Temple and Schur bounds for Fe₃Cu₂ as a 5-site fragment of the triangular lattice

Sites 1, 4, 5 are Fe³⁺ (s = 5/2); sites 2, 3 are Cu²⁺ (s = 1/2). H = Σ J Sᵢ·Sⱼ over 6 bonds (model values, cm⁻¹):
J = 60 on 1–2, 1–3, 2–4, 3–4, 3–5
J = 30 on 2–3
Bound E(S), the lowest energy of total spin S, and find the ground state's spin.

Bounds are rounded outwards (lower ones down, upper ones up), and the squared elements w and the terms of Schur's sum are rounded up. Errors and differences come from the printed numbers.

With S(…) summing spins, H is H₀ = 60 S(1,4)·S₂ + 60 S(1,2,4,5)·S₃ plus V = −30 S₂·S₃. If S(1,4), S(1,2,4) and S(1,2,4,5) have spins a, b and c, H₀ has Kambe's levels ε = −30 a(a+1) + 30 b(b+1) − 30 c(c+1) + 30 S(S+1) − 45. Also −30 S₂·S₃ ≥ −30×(1/2)×(1/2) = −7.5.

By Weyl, a sector's nth level is at least its nth ε − 7.5; ρ is this bound for n = 2. Its first Kambe state has ⟨H⟩ = η ≥ E, where each bond of V adds J × projection factors × the dot product of the groups it joins. V's squared elements w to other states follow from 6j symbols, and only nonzero ones are listed. Temple gives E ≥ η − Σw/(ρ − η) if η < ρ. The Schur complement gives E ≥ L if L < ρ and Σ w/(ε − 7.5 − L) ≤ η − L.

S = 13/2, 8 multiplets: (a, b, c) = (5, 9/2, 7) at ε = −420, (4, 9/2, 7) at −120, (5, 11/2, 7) at −90, (5, 9/2, 6) at 0, …
  η = −420 − 30×(−9/154)×(−4) = −32880/77, between −427.012988 and −427.012987, and ρ = −127.5.
  To (5, 11/2, 7) at −90: w = 30²×50/5929 < 7.5899
  To (5, 9/2, 6) at 0: w = 30²×675/94864 < 6.404
  To (5, 11/2, 6) at 330: w = 30²×5/11858 < 0.3795
  Temple: E ≥ −427.012988 − 14.3734/299.512987 ≥ −427.0610.
  Schur: L = −427.0518 works, as 7.5899/329.5518 + 6.404/419.5518 + 0.3795/749.5518 ≤ 0.023031 + 0.015264 + 0.000507 = 0.038802 ≤ 0.038812.

S = 11/2, 12 multiplets: (a, b, c) = (5, 9/2, 6) at ε = −390, (4, 7/2, 6) at −360, (3, 7/2, 6) at −120, (4, 9/2, 6) at −90, …
  η = −390 − 30×(−29/462)×(−7/2) = −8725/22, between −396.59091 and −396.5909, and ρ = −367.5.
  To (5, 11/2, 6) at −60: w = 30²×15/968 < 13.95
  To (5, 9/2, 5) at −30: w = 30²×14/1089 < 11.58
  To (5, 11/2, 5) at 300: w = 30²×1/968 < 0.9298
  Temple: E ≥ −396.59091 − 26.4598/29.0909 ≥ −397.5005.
  Schur: L = −396.6669 works, as 13.95/329.1669 + 11.58/359.1669 + 0.9298/689.1669 ≤ 0.04238 + 0.03225 + 0.00135 = 0.07598 ≤ 0.07599.

Diagonalization certifies −427.048925 ≤ E(13/2) ≤ −427.048924. Errors from that upper end, relative to η − E ≈ −427.012987 + 427.048924 = 0.035937, with Schur and Ritz keeping the lowest Kambe states exactly:
  Weyl: ≥ −427.5 (1255%)
  Temple: ≥ −427.0610 (34%)
  1 to 2 states: ≥ −427.0518 (8.0%), ≤ −427.012987 (100%)
  3 states: ≥ −427.04938 (1.3%), ≤ −427.0349 (39%)
  5 to 7 states: ≥ −427.048926 (<0.01%), ≤ −427.04849 (1.2%)
Second-order perturbation theory, −427.012987 − 7.5899/330 − 6.404/420 − 0.3795/750 ≈ −427.0517, is too low by 7.7% of η − E.

For other spins Weyl gives E(9/2) ≥ −367.5 from (5, 9/2, 5), E(7/2) ≥ −337.5 from (5, 9/2, 4), E(5/2) ≥ −307.5 from (5, 9/2, 3), and no less for the rest. So S = 13/2 is lowest, by between −396.6669 + 427.048924 = 30.382024 and −396.5909 + 427.048925 = 30.458025 cm⁻¹.